Zero-energy scattering off a soft barrier

(a) In three dimensions H = −∇² + V (ħ²/2m = 1), with V = 12 + 24r for r < 1 and V = 0 beyond. The regular zero-energy solution with ℓ = 1 has the radial part r(1 − a/r³) outside. Enclose a.
(b) As in (a), with V = 12 + 24r² in place of 12 + 24r.
(c) As in (a), with V = 12 + 24r³ in place of 12 + 24r.

Bounds are rounded outwards (lower ones down, upper ones up). Gaps and percentages come from the rounded numbers as printed.

(a) Write that part as rf. Then f + Kf = 1, where K takes each rⁿ in Vf to ((n + 5)/3 − rⁿ⁺²)/((n + 2)(n + 5)). K is positive for the product (f, g) = (1/3)∫Vfg r⁴dr, and a = (1, (1 + K)⁻¹1). The Born terms are mₖ = (1, Kᵏ1).

m₀ = (1, 1) = 4/5 + 4/3 = 32/15. As K ≥ 0, a ≤ 32/15 < 2.134.

K1 = 14/3 − 6r²/5 − 4r³/3, so m₁ = (1, K1) = 56/15 + 56/9 − 24/35 − 28/15 − 32/27 = 5876/945. Schwinger's a ≥ 2(1, g) − (g, (1 + K)g) with constant g gives a ≥ m₀²/(m₀ + m₁) = (32/15)²/(7892/945) = 5376/9865 > 0.544.

m₂ = (K1, K1) = 784/45 + 784/27 − 32/5 − 784/45 − 21104/2025 + 304/125 + 1472/495 + 32/27 = 2094544/111375. The same step on m₀ − a = (1, K(1 + K)⁻¹1) gives a ≤ m₀ − m₁²/(m₁ + m₂) = 32/15 − (5876/945)²/(19509508/779625) < 0.589.

So 0.544 ≤ a ≤ 0.589, a gap of 7.8% of a itself. Numerically (uncertified) a ≈ 0.5738. On the same scale the lower bound misses it by 5.2%, and the upper bounds 2.134 and 0.589 by 272% and 2.6%. The partial sums of the Born series Σ(−1)ᵏmₖ are 2.13, −4.08 and 14.7, and it diverges, since its terms have begun to grow.

(b) m₀ = (1, 1) = 4/5 + 8/7 = 68/35. As K ≥ 0, a ≤ 68/35 < 1.943.

K1 = 4 − 6r²/5 − 6r⁴/7, so m₁ = (1, K1) = 16/5 + 136/35 − 152/105 − 48/77 = 5792/1155. Schwinger's a ≥ 2(1, g) − (g, (1 + K)g) with constant g gives a ≥ m₀²/(m₀ + m₁) = (68/35)²/(1148/165) = 38148/70315 > 0.542.

m₂ = (K1, K1) = 64/5 + 64/5 − 5744/525 − 6144/1925 + 4752/3185 + 96/245 = 7016384/525525. The same step on m₀ − a = (1, K(1 + K)⁻¹1) gives a ≤ m₀ − m₁²/(m₁ + m₂) = 68/35 − (5792/1155)²/(3217248/175175) < 0.574.

So 0.542 ≤ a ≤ 0.574, a gap of 5.7% of a itself. Numerically (uncertified) a ≈ 0.5644. On the same scale the lower bound misses it by 4.0%, and the upper bounds 1.943 and 0.574 by 244% and 1.7%. The partial sums of the Born series Σ(−1)ᵏmₖ are 1.94, −3.07 and 10.3, and it diverges, since its terms have begun to grow.

(c) m₀ = (1, 1) = 4/5 + 1 = 9/5. As K ≥ 0, a ≤ 9/5 = 1.8.

K1 = 18/5 − 6r²/5 − 3r⁵/5, so m₁ = (1, K1) = 72/25 − 24/35 + 18/5 − 6/5 − 24/65 = 9612/2275. Schwinger's a ≥ 2(1, g) − (g, (1 + K)g) with constant g gives a ≥ m₀²/(m₀ + m₁) = (9/5)²/(13707/2275) = 819/1523 > 0.5377.

m₂ = (K1, K1) = 1296/125 − 864/175 + 324/25 + 16/25 − 216/25 + 36/25 − 864/325 + 108/125 + 4/25 = 115984/11375. The same step on m₀ − a = (1, K(1 + K)⁻¹1) gives a ≤ m₀ − m₁²/(m₁ + m₂) = 9/5 − (9612/2275)²/(164044/11375) < 0.5622.

So 0.5377 ≤ a ≤ 0.5622, a gap of 4.4% of a itself. Numerically (uncertified) a ≈ 0.55560. On the same scale the lower bound misses it by 3.2%, and the upper bounds 1.8000 and 0.5622 by 224% and 1.2%. The partial sums of the Born series Σ(−1)ᵏmₖ are 1.80, −2.43 and 7.77, and it diverges, since its terms have begun to grow.